A ladder of bounds on the lowest ¹Σ⁺, ³Σ⁺ and ³Π levels of LiHeH₂⁵⁺ (line with spacings R, 3R/2 and R, R = 1.25 bohr)

Two electrons move in the continuum around fixed nuclei: Li, H(1), He and H(2) lie on a line in that order, with spacings R, 3R/2 and R, where R = 1.25. In atomic units Ĥ = h₁ + h₂ + 1/r₁₂, with h = −∇²/2 − 3/r_Li − 1/r_H(1) − 2/r_He − 1/r_H(2). Energies omit the nuclear repulsion, 2/1.25 + 3/1.25 + 2/1.875 + 1/3.125 + 6/3.125 + 3/4.375 ≈ 7.992. The point group is C∞v, of whose rotations about the z axis only multiples of 45° are used to sort the states. In each of the sectors ¹Σ⁺ (totally symmetric), ³Σ⁺ and ³Π (transforming like x), the levels are E₀ ≤ E₁ ≤ …, with each multiplet counted once. Enclose E₀.

Bounds are rounded outwards (lower ones and ρ down, upper ones up). Percentage gaps come from the printed numbers.

The simplest bound unites the centres. With the hydrogen-like g_A = −∇²/2 − 7/r_A, h = (3/7)g_Li + (1/7)g_H(1) + (2/7)g_He + (1/7)g_H(2), so dropping the repulsion and filling each g's shells gives at least −49 for singlets (1s²) and −30.625 for triplets (1s 2s). The states of h below −1.24 are counted by the eigenvalues above 1 of its Birman–Schwinger kernel. Expanding that in 2024 Sturmians, with a bound on the rest, shows that eigenvalue number 25 is at most 0.973, so there are only 24: 10×σ + 5×π + 2×δ. Gaussian orbitals |i⟩ approximate those, and 4×σ + 3×π more allow for correlation. Bounds on their residuals prove h ≥ Σ eᵢ|i⟩⟨i| − 1.24(1 − P), where P projects on all 34. These are the main ones used below, with their radius about the centre of charge, their mean inverse distance from each kind of centre (which shows where they sit) and their e:

orbital | √⟨r²⟩ | ⟨1/r_Li⟩ | ⟨1/r_H(1)⟩ | ⟨1/r_He⟩ | ⟨1/r_H(2)⟩ | e
1σ | 1.74 | 2.97 | 0.85 | 0.33 | 0.23 | −6.201
2σ | 1.62 | 0.35 | 0.59 | 1.95 | 0.79 | −4.317
3σ | 1.33 | 0.85 | 1.41 | 0.65 | 0.41 | −3.492
1π | 1.92 | 0.75 | 0.70 | 0.40 | 0.28 | −2.673
4σ | 2.6 | 0.37 | 0.49 | 0.80 | 1.16 | −2.465
5σ | 2.7 | 0.77 | 0.52 | 0.32 | 0.24 | −2.298
2π | 2.2 | 0.45 | 0.49 | 0.64 | 0.47 | −2.240
3π | 2.7 | 0.45 | 0.47 | 0.46 | 0.43 | −1.679
4π | 3.4 | 0.39 | 0.40 | 0.31 | 0.24 | −1.504

¹Σ⁺ has 14·15/2 (σ⊗σ) + 8·9/2 (π⊗π) + 2·3/2 (δ⊗δ) = 144 configurations. ³Σ⁺ has 14·13/2 (σ⊗σ) + 8·7/2 (π⊗π) + 2·1/2 (δ⊗δ) = 120 configurations. ³Π has 14·8 (σ⊗π) + 8·2 (π⊗δ) = 128 configurations. Without repulsion a configuration has its bare energy, the sum of its e. A state with an electron outside P is only known to lie above −6.201 − 1.24 = −7.441, a ceiling on every bound from these orbitals. Bazley's projection restores part of the repulsion: by Cauchy–Schwarz, 1/r₁₂ is at least the operator that is (Q r₁₂ Q)⁻¹ on a set Q of configurations and 0 elsewhere, so that replacement lowers every level.

Alone in Q, a configuration is lifted by 1/⟨r₁₂⟩, which is less than its true ⟨1/r₁₂⟩, while the others stay at their bare energies. The lowest few are:

sector | configuration | bare | ⟨r₁₂⟩ | bare + 1/⟨r₁₂⟩ | ⟨1/r₁₂⟩
¹Σ⁺ | (1σ)² | −6.201 − 6.201 = −12.402 | 0.7399 | −11.05 | 1.85
¹Σ⁺ | 1σ 2σ | −6.201 − 4.317 = −10.518 | 3.086 | −10.19 | 0.354
¹Σ⁺ | 1σ 3σ | −6.201 − 3.492 = −9.693 | 1.687 | −9.10 | 0.865
¹Σ⁺ | 1σ 4σ | −6.201 − 2.465 = −8.666 | 3.715 | −8.40 | 0.382
³Σ⁺ | 1σ 2σ | −6.201 − 4.317 = −10.518 | 3.093 | −10.19 | 0.345
³Σ⁺ | 1σ 3σ | −6.201 − 3.492 = −9.693 | 1.798 | −9.14 | 0.685
³Σ⁺ | 1σ 4σ | −6.201 − 2.465 = −8.666 | 3.736 | −8.40 | 0.346
³Σ⁺ | 1σ 5σ | −6.201 − 2.298 = −8.499 | 1.977 | −7.99 | 0.618
³Π | 1σ 1π | −6.201 − 2.673 = −8.874 | 1.798 | −8.32 | 0.678
³Π | 1σ 2π | −6.201 − 2.240 = −8.441 | 2.963 | −8.10 | 0.426
³Π | 1σ 3π | −6.201 − 1.679 = −7.880 | 3.060 | −7.55 | 0.432
³Π | 1σ 4π | −6.201 − 1.504 = −7.705 | 3.271 | −7.40 | 0.373

With Q made of all configurations of the lowest orbitals (37 s in all), each sector's first two levels are bounded as follows:

orbitals | size of Q in ¹Σ⁺ | E₀ ≥ | E₁ ≥ | size of Q in ³Σ⁺ | E₀ ≥ | E₁ ≥ | size of Q in ³Π | E₀ ≥ | E₁ ≥
1 | 1 | −11.051 | −10.518 | 0 | −10.518 | −9.693 | 0 | −8.874 | −8.441
2 | 3 | −11.050 | −10.193 | 1 | −10.195 | −9.693 | 0 | −8.874 | −8.441
3 | 6 | −11.026 | −10.183 | 3 | −10.187 | −9.109 | 0 | −8.874 | −8.441
5 | 7 | −11.024 | −10.183 | 3 | −10.187 | −9.109 | 3 | −8.441 | −8.318
7 | 16 | −11.001 | −10.181 | 10 | −10.185 | −9.088 | 5 | −8.441 | −8.315
11 | 31 | −10.986 | −10.180 | 22 | −10.184 | −9.080 | 14 | −8.328 | −8.033
18 | 47 | −10.981 | −10.180 | 34 | −10.184 | −9.073 | 36 | −8.320 | −8.020
24 | 73 | −10.973 | −10.180 | 56 | −10.183 | −9.072 | 60 | −8.319 | −8.015
28 | 102 | −10.952 | −10.179 | 82 | −10.183 | −9.061 | 84 | −8.317 | −8.009
34 | 144 | −10.859 | −10.178 | 120 | −10.182 | −9.056 | 128 | −8.308 | −7.997

For a normalized ψ of K symmetrized correlated Gaussians, λ = ⟨Ĥ⟩ is an upper bound and r = (Ĥ − λ)ψ is the residual. If λ < ρ ≤ E₁, then (Ĥ − E₀)(Ĥ − ρ) ≥ 0, which gives Temple's E₀ ≥ λ − ‖r‖²/(ρ − λ). Even with half its kinetic energy, h is certified to stay above −13. So with T the electrons' kinetic energy and any s > 0, Ĥ + c ≥ (T + s)/2 for c = 26 + s/2. Dividing the product by Ĥ + c discounts the residual's short wavelengths, and gives the weighted bound E₀ ≥ λ − μ(ρ + c)/(ρ − λ) for a certified μ ≥ 2⟨r|(T + s)⁻¹|r⟩. Both norms are rounded up far enough to cover the rounding of λ.

¹Σ⁺ has ρ = −10.178, s = 5 and c = 28.5:

K | λ | ‖r‖² | μ | Temple's bound | weighted bound | seconds
4 | −10.631 | 23.0 | 0.130 | −61.5 | −15.889 | 0.1
8 | −10.685 | 13.3 | 0.0352 | −37.0 | −11.958 | 0.3
16 | −10.700 | 7.71 | 0.00754 | −25.5 | −10.965 | 0.8
32 | −10.7044 | 3.70 | 0.00168 | −17.74 | −10.7629 | 1.6
64 | −10.70510 | 1.58 | 0.000223 | −13.71 | −10.71286 | 4.0
128 | −10.705186 | 0.600 | 1.65×10⁻⁵ | −11.85 | −10.705760 | 13
256 | −10.7051917 | 0.311 | 1.72×10⁻⁶ | −11.296 | −10.7052515 | 49

In the last row ρ − λ = 0.5271917, so the weighted bound subtracts 1.72×10⁻⁶·18.322/0.5271917 ≤ 0.0000598.

³Σ⁺ has ρ = −9.056, s = 5 and c = 28.5:

K | λ | ‖r‖² | μ | Temple's bound | weighted bound | seconds
4 | −10.036 | 21.1 | 0.204 | −31.6 | −14.084 | 0.2
8 | −10.128 | 14.9 | 0.0735 | −24.1 | −11.462 | 0.5
16 | −10.161 | 8.53 | 0.0192 | −17.89 | −10.499 | 1
32 | −10.1701 | 4.23 | 0.00370 | −13.97 | −10.2347 | 2.1
64 | −10.17156 | 1.87 | 0.000508 | −11.85 | −10.18042 | 5.5
128 | −10.171757 | 0.682 | 4.61×10⁻⁵ | −10.784 | −10.172561 | 14
256 | −10.1717734 | 0.321 | 4.35×10⁻⁶ | −10.460 | −10.1718493 | 52

In the last row ρ − λ = 1.1157734, so the weighted bound subtracts 4.35×10⁻⁶·19.444/1.1157734 ≤ 0.0000759.

³Π has ρ = −7.997, s = 10 and c = 31 (its Gaussians also reach ³Φ, which Bazley's bound puts above −7.441):

K | λ | ‖r‖² | μ | Temple's bound | weighted bound | seconds
4 | −8.174 | 16.4 | 0.104 | −100.9 | −21.690 | 0.3
8 | −8.255 | 9.94 | 0.0446 | −46.8 | −12.232 | 0.7
16 | −8.286 | 6.55 | 0.0137 | −31.0 | −9.377 | 1.4
32 | −8.293 | 3.76 | 0.00318 | −21.0 | −8.541 | 3.3
64 | −8.2953 | 1.62 | 0.000490 | −13.73 | −8.3331 | 9.0
128 | −8.29549 | 0.750 | 0.000129 | −10.81 | −8.30544 | 22
256 | −8.29553 | 0.426 | 3.57×10⁻⁵ | −9.73 | −8.29829 | 86

In the last row ρ − λ = 0.29853, so the weighted bound subtracts 3.57×10⁻⁵·23.003/0.29853 ≤ 0.00276.

Here are the lower bounds together. In brackets is each one's gap to the best upper bound, relative to the ionization energy (the ion's ground energy, from a separate trial function, less this level's upper bound: −6.195 + 10.705 = 4.510 for ¹Σ⁺, −6.195 + 10.171 = 3.976 for ³Σ⁺, −6.195 + 8.295 = 2.100 for ³Π).

method | ¹Σ⁺ | ³Σ⁺ | ³Π
united centres | −49 (849%) | −30.625 (514%) | −30.625 (1063%)
bare | −12.402 (38%) | −10.518 (8.7%) | −8.874 (28%)
Bazley, one configuration | −11.051 (7.7%) | −10.195 (0.58%) | −8.441 (6.9%)
Bazley, 34 orbitals | −10.859 (3.4%) | −10.182 (0.26%) | −8.308 (0.59%)
Temple | −11.296 (13%) | −10.460 (7.2%) | −9.73 (68%)
weighted | −10.7052515 (0.0013%) | −10.1718493 (0.0019%) | −8.29829 (0.13%)
E₀ ∈ | [−10.7052515, −10.7051917] | [−10.1718493, −10.1717734] | [−8.29829, −8.29553]

³Σ⁺ − ¹Σ⁺ is in [0.5333424, 0.5334781], and the first row whose bound on ³Σ⁺ proves that order is "bare". ³Π − ¹Σ⁺ is in [2.4069017, 2.4097215], and the first row whose bound on ³Π proves that order is "bare". Adding at least 7.992 for the centres puts ¹Σ⁺ above −2.714, at least 4.508 above separated ground-state Li⁺ + He²⁺ + H⁺ + H⁺ (at most −(3 − 5/16)² ≤ −7.222, by a screened 1s² trial function). Adding at least 7.992 for the centres puts ³Σ⁺ above −2.180, at least 4.320 above separated ground-state Li²⁺ + He⁺ + H⁺ + H⁺ (−9/2 − 2 = −6.5). The lowest triplet is ³Σ⁺, as the same methods give ³Π ≥ −8.29829, ³Δ ≥ −7.556 and at least −7.441 in every other sector. The last trial functions have these means, which are not bounds (Σ runs over the electrons, and equivalent centres are averaged):

state | kinetic energy | r₁₂ | 1/r₁₂ | Σ1/r_Li | Σ1/r_H(1) | Σ1/r_He | Σ1/r_H(2)
¹Σ⁺ | 7.095 | 0.902 | 1.515 | 5.244 | 1.762 | 0.675 | 0.472
³Σ⁺ | 6.483 | 3.18 | 0.331 | 3.302 | 1.392 | 2.316 | 1.054
³Π | 5.381 | 2.61 | 0.461 | 3.435 | 1.441 | 0.884 | 0.623